An electron in a fourfold-symmetric island with 13 facets

In nm, the crystal is cut out by z ≥ 0, x ≤ 4, x + y ≤ 6 and x + 2z ≤ 11, with their images under x → −x, y → −y and x ↔ y. Bound the lowest eigenvalue λ of the continuum −∇² with hard walls, and the confinement energy 38.1λ/m meV for an effective mass of m = 0.2 electron masses.

Bounds are rounded outwards (lower ones down, upper ones up). Gaps, percentages and energies in meV come from the printed bounds.

facet | copies | corners | area | distance from (0, 0, 5/2) | copies×area/distance
z = 0 | 1 | (−4, −2, 0), (−2, −4, 0), (2, −4, 0), (4, −2, 0), (4, 2, 0), (2, 4, 0), (−2, 4, 0), (−4, 2, 0) | 56 | 5/2 | 112/5
x = 4 | 4 | (4, −2, 0), (4, 2, 0), (4, 2, 7/2), (4, −2, 7/2) | 14 | 4 | 14
x + y = 6 | 4 | (4, 2, 0), (2, 4, 0), (2, 4, 7/2), (3, 3, 4), (4, 2, 7/2) | 15√2/2 | 3√2 | 10
x + 2z = 11 | 4 | (3, −3, 4), (4, −2, 7/2), (4, 2, 7/2), (3, 3, 4), (0, 0, 11/2) | 7√5 | 6√5/5 | 70/3

The volume is 140/3 + 224/3 + 60 + 56 = 712/3, and a ball of that volume has a lower level (Faber–Krahn), so λ ≥ 0.6690. A trial state that is constant on scaled copies of the surface gives λ ≤ π²Σ(area/distance)/(3×volume) ≈ π²×69.733/(3×237.33), at most 0.9667.

The section at height z has the area S = 56 for 0 ≤ z ≤ 7/2, −28 + 80z − 16z² for 7/2 ≤ z ≤ 4 and 484 − 176z + 16z² for 4 ≤ z ≤ 11/2. By Faber–Krahn in the plane it costs at least V = (2.4048255…)²π/S, so the lowest level of −f″ + Vf is a lower bound. With each slab's least V, integrate −f″ + Vf = 0.705f downwards from f(11/2) = 0:

down to z | largest S | V ≥ | −f′/f
5.25 | 1.000 | 18.1 | 5.35
5 | 4.000 | 4.54 | 2.79
4.75 | 9.000 | 2.01 | 1.85
4.5 | 16.00 | 1.13 | 1.34
4.25 | 25.00 | 0.726 | 1.01
4 | 36.00 | 0.504 | 0.764
3.75 | 47.00 | 0.386 | 0.574
3.5 | 56.00 | 0.324 | 0.417
3.25 | 56.00 | 0.324 | 0.291
3 | 56.00 | 0.324 | 0.181
2.75 | 56.00 | 0.324 | 0.082
2.5 | 56.00 | 0.324 | −0.014
2.25 | 56.00 | 0.324 | −0.110
2 | 56.00 | 0.324 | −0.212
1.75 | 56.00 | 0.324 | −0.326
1.5 | 56.00 | 0.324 | −0.460
1.25 | 56.00 | 0.324 | −0.628
1 | 56.00 | 0.324 | −0.861
0.75 | 56.00 | 0.324 | −1.22
0.5 | 56.00 | 0.324 | −1.90
0.25 | 56.00 | 0.324 | −3.85
0 | 56.00 | 0.324 | −128

With no node, λ ≥ 0.705. Among states even under x → −x and y → −y, Liu's Crouzeix–Raviart bound (10436 faces) puts the first two levels above 0.737 and 1.66. Given the second, Lehmann–Goerisch turns each Ritz upper bound into a lower one, here with polynomials on 89 tetrahedra:

degree | functions | lower | upper | gap/upper | time
2 | 108 | 0.783 | 0.829 | 5.5% | 20 ms
3 | 374 | 0.80389 | 0.80485 | 0.12% | 40 ms
4 | 900 | 0.80430 | 0.80445 | 0.019% | 80 ms
6 | 3088 | 0.804373 | 0.804391 | 0.0022% | 0.4 s

With 0.804373 ≤ λ ≤ 0.804391, the energy is 153.233 to 153.237 meV, of which Faber–Krahn proves 83% and the slices 88%. The lowest level that is odd under x → −x lies in [1.35998, 1.36046], by the same method, so it is 105.83 to 105.94 meV higher.